He₂³⁺ at a bond length of 8, lowest δu state: bounding the mean inverse distance from a nucleus from both sides by a moment bootstrap

An electron moves around two fixed nuclei on the z axis: A, of charge 2, at z = −4, and B, of charge 2, at z = 4. Its distances are a from A and b from B. E is the lowest level with angular momentum 2 about the z axis that is odd in z. In atomic units, without the constant Coulomb energy between A and B,
  H = −∇²/2 + V, with V = −2/a − 2/b.
Take it as known from a trial state that E ≤ −0.427592. The trial state's other means are not bounds, however. The task is to bound the mean inverse distance from a nucleus in the exact state, without a basis set.

Use the prolate spheroidal coordinates λ = (a + b)/8 and μ = (a − b)/8, and let p = λ² − μ², so that λ ≥ 1, −1 ≤ μ ≤ 1 and V = −λ/p. The lowest state is unique and has no nodes beyond those that its symmetry forces, so it is χ times a function of λ and μ that is even in μ, where χ = (x + iy)²z. As ∇²χ = 0, ∇²(χf) = χΔf, where Δf = ∇²f + 2∇χ·∇f/χ. Then
  |∇λ|² = (λ² − 1)/(16p), |∇μ|² = (1 − μ²)/(16p), ∇λ·∇μ = 0, Δλ = λ/(2p) − 1/(8λp), Δμ = 1/(8μp) − μ/(2p).
The quantity to bound is the mean of O = λ/(4p). In the trial state, which comes from a large variational calculation, this mean is about 0.1859 (computed).

Let ψ be the lowest state, ⟨X⟩ the mean of X with weight |ψ|², and g = ∇ ln(ψ/χ). For any function f, ⟨f(H − E)⟩ = 0, which after integrating by parts reads
  ⟨f|g|²/2 + f(V − E) − Δf/4⟩ = 0.
For any vector field Y, integrating by parts gives
  ⟨Y·g + div Y/2⟩ = 0,
where div includes the weight |χ|², so that div(h∇v) = ∇h·∇v + hΔv. Here Y and ∇f must stay bounded near the charges, have no jumps, and grow at most like a power, so that no boundary term is left. The bootstrap keeps a few of these identities, forgets that they come from a wave function, and allows any probability distribution of the configuration and of g that satisfies them. The bound is the most extreme mean of any allowed distribution. An identity that this distribution already satisfies can't improve it alone. One that it violates may not either, if other distributions tie with it. To prove a bound, add the identities with multipliers, so that f and Y become sums. Completing the square in g gives
  ⟨f(V − E) − Δf/4 + div Y/2 − |Y|²/(2f)⟩ ≤ 0, provided that f ≥ 0.
As f ≥ 0, this stays true with E raised to −0.427592. Call the function in these brackets U. Then if O + U ≥ C everywhere, ⟨O⟩ ≥ C, and if O − U ≤ C everywhere, ⟨O⟩ ≤ C. “Proved” means that this was verified rigorously for all configurations by Bernstein subdivision. Proved bounds are rounded outwards. Limits are for ε → 0⁺, and a vanishing probability can still add to a mean that is large there. The distributions are rounded, so they meet even the kept identities only to within about 3% of their terms.

Each round scans a list of 26 simple identities for single additions, taking each f with its matching Y. It also looks for groups, by adding all the identities up to some degree and, if they gain, dropping the least useful in turn. It sets aside additions that gain too little, are numerically doubtful, or would bring more than 6 new identities or 14 in all. Of the rest it keeps the one with the largest estimate of ln(old gap/new gap)/(n + 1), even if another has a better bound. Here n is the number of identities added, and the gap is to the trial state's mean of O. Any other additions shown are picked afterwards, and only if their bounds are worse and don't nearly tie. The tests on the distributions also come afterwards, and play no part in the choice.

First the lower bound. Start with (1) and (2):
  (1) f = 1: ⟨|g|²⟩/2 − ⟨λ/p⟩ − E = 0.
  (2) Y = ∇λ: ⟨∇λ·g⟩ + ⟨λ/p⟩/4 − ⟨1/(λp)⟩/16 = 0.
With f = 0.34 and Y = 0.5∇λ, ⟨O⟩ ≥ 0.122 is proved.
The allowed distribution with the smallest ⟨O⟩ is about this one (computed), which no wave function has:
  probability 1 at λ = 1/ε + 1, μ = 0 (far away, in the midplane), with g = −1.47∇λ
  probability 0.99ε at λ = 1 + ε, μ = 1 (at B), with g = −1.47∇λ

Round 1. Some of the candidate identities, tested on this distribution with E = −0.427592:
  (3) f = λ: ⟨λ|g|²⟩/2 + ⟨1/(λp)⟩/32 − ⟨λ/p⟩/8 − ⟨λ²/p⟩ − E⟨λ⟩ = 0.
    Here the left side tends to +∞.
  (4) Y = λ∇λ: ⟨λ∇λ·g⟩ + 9⟨λ²/p⟩/32 − 3⟨1/p⟩/32 = 0.
    Here the left side tends to −∞.
  (5) Y = μ∇μ: ⟨μ∇μ·g⟩ + 3⟨1/p⟩/32 − 9⟨μ²/p⟩/32 = 0.
    Here the left side is 0 + 0.046 − 0.139 ≈ −0.093.
Adding identities to those kept so far would give (computed):
  (3) and (4): ⟨O⟩ ≥ 0.154
  (3) and (5): ⟨O⟩ ≥ 0.172
Keep (3) and (5). Leaving one of them out would give, for example (computed):
  (3) alone: ⟨O⟩ ≥ 0.143
  (5) alone: ⟨O⟩ ≥ 0.144
With f = 1.52 + 0.1λ and Y = 5.6∇λ − 2μ∇μ, ⟨O⟩ ≥ 0.1714 is proved.
The allowed distribution with the smallest ⟨O⟩ is about this one (computed), which no wave function has:
  probability 0.9 at λ = 1.87, μ = 0.68 (4.8 from B), with g = −3.28∇λ + 0.8∇μ
  probability 0.1 at λ = 1, μ = 0.49 (between A and B, 2.0 from B), with g = −3.46∇λ + 0.6∇μ

Round 2. Some of the candidate identities, tested on this distribution with E = −0.427592:
  (6) Y = μ³∇μ: ⟨μ³∇μ·g⟩ + 5⟨μ²/p⟩/32 − 11⟨μ⁴/p⟩/32 = 0.
    Here the left side is 0.0029 + 0.0264 − 0.0244 ≈ 0.0049.
  (4) as above.
    Here the left side is −0.284 + 0.329 − 0.040 ≈ 0.005.
  (7) Y = λμ∇μ: ⟨λμ∇μ·g⟩ + 3⟨λ/p⟩/32 − 9⟨λμ²/p⟩/32 = 0.
    Here the left side is 0.0120 + 0.0643 − 0.0810 ≈ −0.0047.
  (8) f = μ²: ⟨μ²|g|²⟩/2 − 3⟨1/p⟩/32 + 9⟨μ²/p⟩/32 − ⟨λμ²/p⟩ − E⟨μ²⟩ = 0.
    Here the left side is 0.117 − 0.040 + 0.047 − 0.288 + 0.188 ≈ 0.024.
  (9) Y = μ²∇λ: ⟨μ²∇λ·g⟩ + ⟨λμ²/p⟩/4 − ⟨μ²/(λp)⟩/16 = 0.
    Here the left side is −0.0702 + 0.0720 − 0.0066 ≈ −0.0048.
Adding identities to those kept so far would give (computed):
  (6): ⟨O⟩ ≥ 0.1720
  (4) and (7): ⟨O⟩ ≥ 0.1836
  (8) and (9): ⟨O⟩ ≥ 0.1733
  (4): ⟨O⟩ ≥ 0.1717
  (7): ⟨O⟩ ≥ 0.1719
Keep (4) and (7). With f = 1.39λ − 0.952 and Y = (5λ − 3.3)∇λ + (2.2μ − 2.2λμ)∇μ, ⟨O⟩ ≥ 0.1835 is proved.
The allowed distribution with the smallest ⟨O⟩ is about this one (computed), which no wave function has:
  probability 0.5 at λ = 1.36, μ = 0.61 (3.0 from B), with g = −3.73∇λ + 0.51∇μ
  probability 0.5 at λ = 2.04, μ = 0.63 (5.6 from B), with g = −3.66∇λ + 0.77∇μ

Round 3. Some of the candidate identities, tested on this distribution with E = −0.427592:
  (8) as above.
    Here the left side is 0.118 − 0.044 + 0.050 − 0.279 + 0.164 ≈ 0.009.
  (9) as above.
    Here the left side is −0.0631 + 0.0697 − 0.0074 ≈ −0.0008.
  (6) as above.
    Here the left side is 0.0025 + 0.0279 − 0.0233 ≈ 0.0071.
  (10) f = μ⁶: ⟨μ⁶|g|²⟩/2 − 21⟨μ⁴/p⟩/32 + 39⟨μ⁶/p⟩/32 − ⟨λμ⁶/p⟩ − E⟨μ⁶⟩ = 0.
    Here the left side is 0.0176 − 0.0445 + 0.0314 − 0.0407 + 0.0244 ≈ −0.0118.
  (11) Y = μ⁵∇μ: ⟨μ⁵∇μ·g⟩ + 7⟨μ⁴/p⟩/32 − 13⟨μ⁶/p⟩/32 = 0.
    Here the left side is 0.0010 + 0.0148 − 0.0105 ≈ 0.0053.
  (12) Y = λ²μ∇μ: ⟨λ²μ∇μ·g⟩ + 3⟨λ²/p⟩/32 − 9⟨λ²μ²/p⟩/32 = 0.
    Here the left side is 0.018 + 0.110 − 0.127 ≈ 0.001.
Adding identities to those kept so far would give (computed):
  (6), (8), (9), (10) and (11): ⟨O⟩ ≥ 0.18529
  (12): no gain (meaning under about 1% of what is left to gain)
  (8) and (9): ⟨O⟩ ≥ 0.18381
Keep (6), (8), (9), (10) and (11). Leaving one of them out would give, for example (computed):
  (6), (8), (9) and (10) alone: ⟨O⟩ ≥ 0.18505
  (6), (8), (9) and (11) alone: ⟨O⟩ ≥ 0.18473
With f = −0.8402 + 1.4834λ − 0.6μ² − 0.043μ⁶ and Y = (−2.865 + 5.35λ − 2.25μ²)∇λ + (1.657μ − 2.5λμ + μ³ − 0.11μ⁵)∇μ, ⟨O⟩ ≥ 0.18527 is proved.
The allowed distribution with the smallest ⟨O⟩ is left out, because once rounded it would make an addition that gains look useless.

Round 4. Some of the candidate identities:
  (13) Y = λμ³∇μ: ⟨λμ³∇μ·g⟩ + 5⟨λμ²/p⟩/32 − 11⟨λμ⁴/p⟩/32 = 0.
  (14) f = λ²: ⟨λ²|g|²⟩/2 + 3⟨1/p⟩/32 − 9⟨λ²/p⟩/32 − ⟨λ³/p⟩ − E⟨λ²⟩ = 0.
  (15) Y = λ²∇λ: ⟨λ²∇λ·g⟩ + 5⟨λ³/p⟩/16 − ⟨λ/p⟩/8 = 0.
  (16) f = λμ²: ⟨λμ²|g|²⟩/2 − 3⟨λ/p⟩/32 + ⟨μ²/(λp)⟩/32 + 5⟨λμ²/p⟩/32 − ⟨λ²μ²/p⟩ − E⟨λμ²⟩ = 0.
  (17) Y = λμ²∇λ: ⟨λμ²∇λ·g⟩ + 9⟨λ²μ²/p⟩/32 − 3⟨μ²/p⟩/32 = 0.
Adding identities to those kept so far would give (computed):
  (13): ⟨O⟩ ≥ 0.18559
  (14) and (15): ⟨O⟩ ≥ 0.18536
  (16) and (17): ⟨O⟩ ≥ 0.18556
  (12): ⟨O⟩ ≥ 0.18536
Keep (13). With f = −0.67817 + 1.493λ − 0.706μ² + 0.026μ⁶ and Y = (−2.297 + 5.37λ − 2.4μ²)∇λ + (1.85μ − 2.9λμ + 0.4μ³ + 0.62λμ³ − 0.14μ⁵)∇μ, ⟨O⟩ ≥ 0.18558 is proved.

Now the upper bound. Start with (1) and (2).
With f = 0.31 and Y = 3∇λ, ⟨O⟩ ≤ 0.78 is proved.

Round 1. Adding identities to those kept so far would give (computed):
  (5): ⟨O⟩ ≤ 0.23
  (3) and (4): ⟨O⟩ ≤ 0.60
Keep (5). With f = 0.75 and Y = 3.6∇λ − 2μ∇μ, ⟨O⟩ ≤ 0.229 is proved.
The allowed distribution with the largest ⟨O⟩ is about this one (computed), which no wave function has:
  probability 0.6 at λ = 5, μ = 0.7 (17 from B), with g = −4.8∇λ + 1.87∇μ
  probability 0.4 at λ = 1, μ = 0.7 (between A and B, 1.2 from B), with g = −4.8∇λ + 1.87∇μ

Round 2. Some of the candidate identities, tested on this distribution with E = −0.427592:
  (18) f = λ³: ⟨λ³|g|²⟩/2 + 3⟨λ/p⟩/16 − 15⟨λ³/p⟩/32 − ⟨λ⁴/p⟩ − E⟨λ³⟩ = 0.
    Here the left side is 53.1 + 0.2 − 1.8 − 16.1 + 32.2 ≈ 67.6.
  (19) Y = λ³∇λ: ⟨λ³∇λ·g⟩ + 11⟨λ⁴/p⟩/32 − 5⟨λ²/p⟩/32 = 0.
    Here the left side is −22.0 + 5.5 − 0.2 ≈ −16.7.
  (14) as above.
    Here the left side is 10.7 + 0.08 − 0.4 − 3.8 + 6.6 ≈ 13.2.
  (15) as above.
    Here the left side is −4.41 + 1.20 − 0.11 ≈ −3.32.
  (7) as above.
    Here the left side is 0.038 + 0.085 − 0.125 ≈ −0.002.
  (3) as above.
    Here the left side is 2.17 + 0.02 − 0.11 − 1.40 + 1.45 ≈ 2.13.
Adding identities to those kept so far would give (computed):
  (18) and (19): ⟨O⟩ ≤ 0.209
  (14) and (15): ⟨O⟩ ≤ 0.207
  (7): no gain
  (3): ⟨O⟩ ≤ 0.205
Keep (3). With f = 1.494 + 0.1λ and Y = 7∇λ − 3.4μ∇μ, ⟨O⟩ ≤ 0.2055 is proved.
The allowed distribution with the largest ⟨O⟩ is about this one (computed), which no wave function has:
  probability 0.89 at λ = 1.68, μ = 0.68 (4.0 from B), with g = −4.21∇λ + 1.39∇μ
  probability 0.11 at λ = 1, μ = 0.63 (between A and B, 1.5 from B), with g = −4.39∇λ + 1.34∇μ

Round 3. Some of the candidate identities, tested on this distribution with E = −0.427592:
  (8) as above.
    Here the left side is 0.184 − 0.052 + 0.069 − 0.365 + 0.195 ≈ 0.031.
  (9) as above.
    Here the left side is −0.0836 + 0.0913 − 0.0110 ≈ −0.0033.
  (4) as above.
    Here the left side is −0.304 + 0.351 − 0.052 ≈ −0.005.
  (14) as above.
    Here the left side is 1.12 + 0.05 − 0.35 − 1.97 + 1.12 ≈ −0.03.
  (15) as above.
    Here the left side is −0.510 + 0.616 − 0.102 ≈ 0.004.
Adding identities to those kept so far would give (computed):
  (8) and (9): ⟨O⟩ ≤ 0.1988
  (4): ⟨O⟩ ≤ 0.2046
  (14) and (15): no gain
Keep (8) and (9). Leaving one of them out would give, for example (computed):
  (8) alone: ⟨O⟩ ≤ 0.2040
  (9) alone: no gain
With f = 1.745 + 0.12λ + 0.42μ² and Y = (8.07 + 1.5μ²)∇λ − 3.6μ∇μ, ⟨O⟩ ≤ 0.1992 is proved.
The allowed distribution with the largest ⟨O⟩ is about this one (computed), which no wave function has:
  probability 0.79 at λ = 1.68, μ = 0.55 (4.5 from B), with g = −4.11∇λ + 0.95∇μ
  probability 0.11 at λ = 1.72, μ = 1 (on the axis, 2.9 from B), with g = −4.04∇λ + 1.52∇μ
  probability 0.1 at λ = 1, μ = 0.63 (between A and B, 1.5 from B), with g = −4.27∇λ + 1.1∇μ
  probability 0.0087ε at λ = 1 + ε, μ = 1 (at B), with g = −4.19∇λ + 1.58∇μ

Round 4. Some of the candidate identities, tested on this distribution with E = −0.427592:
  (14) as above.
    Here the left side is 1.04 + 0.05 − 0.34 − 1.94 + 1.14 ≈ −0.05.
  (18) as above.
    Here the left side is 1.75 + 0.15 − 0.91 − 3.16 + 1.88 ≈ −0.29.
  (19) as above.
    Here the left side is −0.84 + 1.09 − 0.19 ≈ 0.06.
  (15) as above.
    Here the left side is −0.496 + 0.607 − 0.099 ≈ 0.012.
  (4) as above.
    Here the left side is −0.294 + 0.343 − 0.051 ≈ −0.002.
  (7) as above.
    Here the left side is 0.0163 + 0.0744 − 0.0917 ≈ −0.0010.
Adding identities to those kept so far would give (computed):
  (14), (15), (18) and (19): ⟨O⟩ ≤ 0.1887
  (4): ⟨O⟩ ≤ 0.1985
  (7): no gain
Keep (14), (15), (18) and (19). Leaving one of them out would give, for example (computed):
  (14), (18) and (19) alone: ⟨O⟩ ≤ 0.1909
  (14), (15) and (18) alone: ⟨O⟩ ≤ 0.1894
With f = 3.2096 + 2.07λ − 1.3λ² + 0.7μ² + 0.17λ³ and Y = (18.08 − 1.6λ² + 3.3μ² + 0.15λ³)∇λ − 6.56μ∇μ, ⟨O⟩ ≤ 0.1888 is proved.

Together, 0.18558 ≤ ⟨O⟩ ≤ 0.1888.